Three strictly correlated electrons in a super-Gaussian cloud

In continuous three-dimensional space, three electrons have a density ρ ∝ exp(−r³). Pairs at distance d repel with w = 1/d. V is the least mean repulsion of any plan, a joint distribution of the 3 positions with density ρ.

Bounds on V and on integrals are rounded outwards (lower ones down, upper ones up), and percentages come from the printed numbers. The tangent's constant term is rounded down.

For a closed-form bound, project each position stereographically to a unit vector X in four dimensions, with r = 1 on the equator. Then 1/d = cc′/|X − X′| for c² = 2/(1 + r²). By its tangent in |X − X′|² near 1.7², 1/|X − X′| is at least 0.6787 + 0.2035 X·X′. The pair sums are squares of Σc and ΣcX less self-terms, and a mean square is at least the squared mean. With ∫ρc ≥ 3.185, ∫ρc² ≤ 3.459 and |∫ρcX| ≥ 0.64, this gives V ≥ ½[0.6787(3.185² − 3.459) + 0.2035(0.64² − 3.459)] ≥ 1.95.

Upper bounds. The mean number N(r) within r is 1, 2 at r = 0.740, 1.03. Cut ρ into 1200 thin shells of equal weight, deal them into 400 equally likely configurations, optimize each one's angles and rotate it at random. Placing electrons at N(r) = t, 1 + t, 2 + t for 0 < t < 1 gives V ≤ 2.00488, the zigzag t, 2 − t, 2 + t gives 1.97519, and annealing the deal gives 1.96309 (2 s).

Lower bounds. Suppose w ≥ g = u(r) + u(r′) + Σ_{l≤L} K_l(r, r′) P_l(cos θ) at all radii and mutual angles θ, where each kernel K_l is positive semidefinite. Summed over all pairs and self-pairs, its term is a sum of squared multipole moments, which average at least those of ρ (zero for l > 0). So V ≥ 2∫ρu + ½∬ρρK₀ − ½Σ∫ρK_l(r, r). A semidefinite program finds g in 18 radial splines, and interval arithmetic checks it everywhere, lowering it slightly where needed. Gaps to the best plan are relative to its repulsion:
L | unknowns | V ≥ | gap | time | g at r = r′ = 0.88
0 | 171 | 1.73213 | 12% | 6 s | 0.568
1 | 342 | 1.96252 | 0.029% | 8 s | 0.768 + 0.224 cos θ
2 | 513 | no gain | 0.029% | 7 s | 0.768 + 0.224 cos θ
3 | 684 | 1.96253 | 0.029% | 8 s | 0.768 + 0.223 cos θ
Terms of g under 0.0005 in size are left out.

So 1.96253 ≤ V ≤ 1.96309. What follows is uncertified.

The bound's derivative approximates the Kantorovich potential v = δV/δρ; a trap −v would balance the repulsion. The last three columns are averages over the best plan, for an electron at r and for the count within r:
r | N(r) | ρ | v − v(1.4) | r² × outward force | distance to nearest neighbour | count's variance
0.41 | 0.20 | 0.67 | 0.751 | 0.12 | 1.4 | 0.16
0.61 | 0.61 | 0.57 | 0.594 | 0.30 | 1.2 | 0.24
0.71 | 0.90 | 0.50 | 0.512 | 0.42 | 1.3 | 0.34
0.8 | 1.20 | 0.43 | 0.437 | 0.53 | 1.4 | 0.21
0.88 | 1.48 | 0.36 | 0.372 | 0.63 | 1.4 | 0.30
0.97 | 1.80 | 0.29 | 0.300 | 0.74 | 1.4 | 0.59
1.1 | 2.21 | 0.19 | 0.202 | 0.89 | 1.4 | 0.58
1.2 | 2.47 | 0.13 | 0.130 | 1.00 | 1.4 | 0.44
1.4 | 2.81 | 0.046 | 0 | 1.19 | 1.6 | 0.17

How closely the rounded series for g follow w at r = r′ = 0.88 (rounded and not yet lowered, they can slightly exceed it):
θ | w | L = 1 | L = 2 | L = 3
15° | 4.353 | 0.984 | 0.984 | 0.983
30° | 2.195 | 0.962 | 0.962 | 0.961
45° | 1.485 | 0.926 | 0.926 | 0.926
60° | 1.136 | 0.880 | 0.880 | 0.880
75° | 0.933 | 0.826 | 0.826 | 0.826
90° | 0.804 | 0.768 | 0.768 | 0.768
105° | 0.716 | 0.710 | 0.710 | 0.710
120° | 0.656 | 0.656 | 0.656 | 0.657
150° | 0.588 | 0.574 | 0.574 | 0.575
180° | 0.568 | 0.544 | 0.544 | 0.545

Each program's dual is a relaxed pair distribution. In any plan 3 + 2⟨Σ_{i<j} P_l(cos θ)⟩ is a mean square, but these distributions need to keep it nonnegative only for l ≤ L:
l | L = 1 | L = 2 | L = 3 | plan
1 | 0.04 | 0.04 | 0.04 | 0.03
2 | 2.3 | 2.3 | 2.3 | 2.3
3 | 5 | 5 | 5 | 5
4 | 1.4 | 1.4 | 1.4 | 1.6
5 | 2.6 | 2.6 | 2.6 | 2.5
6 | 5 | 5 | 5 | 4

Some of the plan's configurations, as radii and angles from the outermost, with their repulsion before rounding:
1.2 at 0°, 1.2 at 123°, 0.33 at 118°: repulsion 1.88
1.1 at 0°, 1.1 at 118°, 0.47 at 120°: repulsion 1.97
1.4 at 0°, 0.76 at 113°, 0.57 at 110°: repulsion 1.93
1.6 at 0°, 0.64 at 109°, 0.62 at 108°: repulsion 1.88
1.0 at 0°, 0.83 at 117°, 0.71 at 118°: repulsion 2.04